First hole band in a continuum model of WSe₂/WS₂ at 2°

Take a moiré period of 6.3 nm and a mass of 0.43 mₑ, rounded so that a wave p = (h, j), in reciprocal vectors 60° apart, costs 118|p|² = 118(h² + hj + j²) meV. Summing over g = (1, 0), (−1, 1), (0, −1), and with illustrative couplings, one valley's holes see −16 Σ cos(g·r + 15°). K is (1/3, 1/3). With bands E₁(k) ≤ E₂(k) ≤ …, bound the first one's width W and the gap Δ = min E₂ − max E₁.

Bounds not marked as approximate are rounded outwards (lower ones down, upper ones up), scaled squared distances up and margins down. Percentages and bounds on W and Δ come from the printed numbers.

The potential is at least −46.4, so H ≥ 118|p|² − 46.4. Using that on the waves beyond a cutoff, in the Schur complement, gives a lower matrix to set against Ritz's. At Γ and ±K, combine each wave with its turns by 120°, which takes (1, 0) to (−1, 1), and by 240°, weighted by 1, ωᵐ and ω²ᵐ, with ω = exp(2πi/3). H conserves this rotation index m, and the waves with |p|² ≤ 1/3 give these small matrices:

k | m | diagonal entry | lowest level ≤ | with more waves
Γ | 0 | 0 | 0 | [−3.6, −3.5]
Γ | 1 | – | – | [109.0, 109.1]
Γ | 2 | – | – | [109.0, 109.1]
K | 0 | 118/3 − 16 cos 15° ≈ 23.88 | 23.9 | [21.4, 21.5]
K | 1 | 118/3 − 16 cos 135° ≈ 50.65 | 50.7 | [48.8, 48.9]
K | 2 | 118/3 − 16 cos 255° ≈ 43.47 | 43.5 | [42.7, 42.8]

Time reversal gives −K the levels of K, with m = 1 and 2 exchanged. In the whole zone |k| ≤ 1/√3, and one lower matrix serves for all levels below 106 if the omitted waves lie higher:

waves | omitted waves at least | upper − lower for E₁ and E₂ at the corners
13 | 118(√4 − 1/√3)² − 46.4 ≈ 192 | up to about 0.89
19 | 118(√7 − 1/√3)² − 46.4 ≈ 458 | up to about 0.0036

The symmetry k → −k, the rotations and a mirror with complex conjugation leave 1/12 of the zone, a triangle with corners Γ = (0, 0), M = (1/2, 0) and K = (1/3, 1/3). Cut it into cells, and let μ ≤ E₁ be the lower matrix's least eigenvalue. For any point c, μ − 118|k − c|² is concave in k, so its least value at the corners bounds the whole cell. With rounded entries, four triangles give E₁ ≥ −3.7:

corners | μ there | c | 118 × squared distance to c | least difference
Γ, (1/4, 0), (1/12, 1/12) | −3.6, 3.2, −1.3 | (0.01, 0) | 0.1, 6.8, 2.2 | −3.7
(1/12, 1/12), (1/4, 0), (1/6, 1/6) | −1.3, 3.2, 5.4 | (1/12, 1/12) | 0, 2.5, 2.5 | −1.3
(1/6, 1/6), M, K | 5.4, 17.0, 21.4 | (1/6, 1/6) | 0, 9.9, 9.9 | 5.4
(1/4, 0), M, (1/6, 1/6) | 3.2, 17.0, 5.4 | (0.25, 0.01) | 0.1, 7.1, 2.2 | 3.1

From above, freeze each cell's lowest state at its centre. Its energy is convex in k, so the corners prove E₁ ≤ 26.7:

corners | frozen state's energy there
Γ, M, (1/6, 1/6) | −2.5, 23.9, 5.6
(1/6, 1/6), (1/3, 1/12), (1/4, 1/4) | 5.8, 11.8, 15.9
(1/4, 1/4), (1/3, 1/12), K | 15.7, 13.0, 26.7
(1/3, 1/12), M, K | 14.1, 18.6, 26.0

E₂ is bounded from below like E₁, after adding to the lower matrix a large multiple of the projector on the centre's lowest state, which has rank one. Conversely, E₁ ≤ −3.542 at Γ, E₁ ≥ 21.485 at K and E₂ ≤ 35.918 at M, so Δ ≤ 14.433 and W ≥ 25.027. The slack is the distance to that, as a share of it. Now bisect the worst cell repeatedly, each half keeping its parent's bound if that is better. Here the corner values and distances aren't rounded.

triangles, at most | min E₁ ≥ | max E₁ ≤ | min E₂ ≥ | W ≤ | slack | time
4 | −3.6 | 26.7 | 31.6 | 30.3 | 21% | 68 ms
16 | −3.56 | 21.85 | 35.83 | 25.41 | 1.5% | 0.2 s
64 | −3.556 | 21.489 | 35.915 | 25.045 | 0.072% | 0.9 s

So 25.027 ≤ W ≤ 25.045 and 14.426 ≤ Δ ≤ 14.433 meV. The band is isolated, with Δ/W ≥ 0.57, and has m = 0, 0 and 0 at Γ, K and −K.

As the amplitude varies from its 16 meV, these are the lowest state's m and the least margin by which it lies below the next:

amplitude | Γ | K | −K
2 | 0, by 116 | 0, by 2.4 | 0, by 2.4
6 | 0, by 112 | 0, by 7.6 | 0, by 7.6
20 | 0, by 106 | 0, by 26 | 0, by 26
60 | 0, by 126 | 0, by 86 | 0, by 86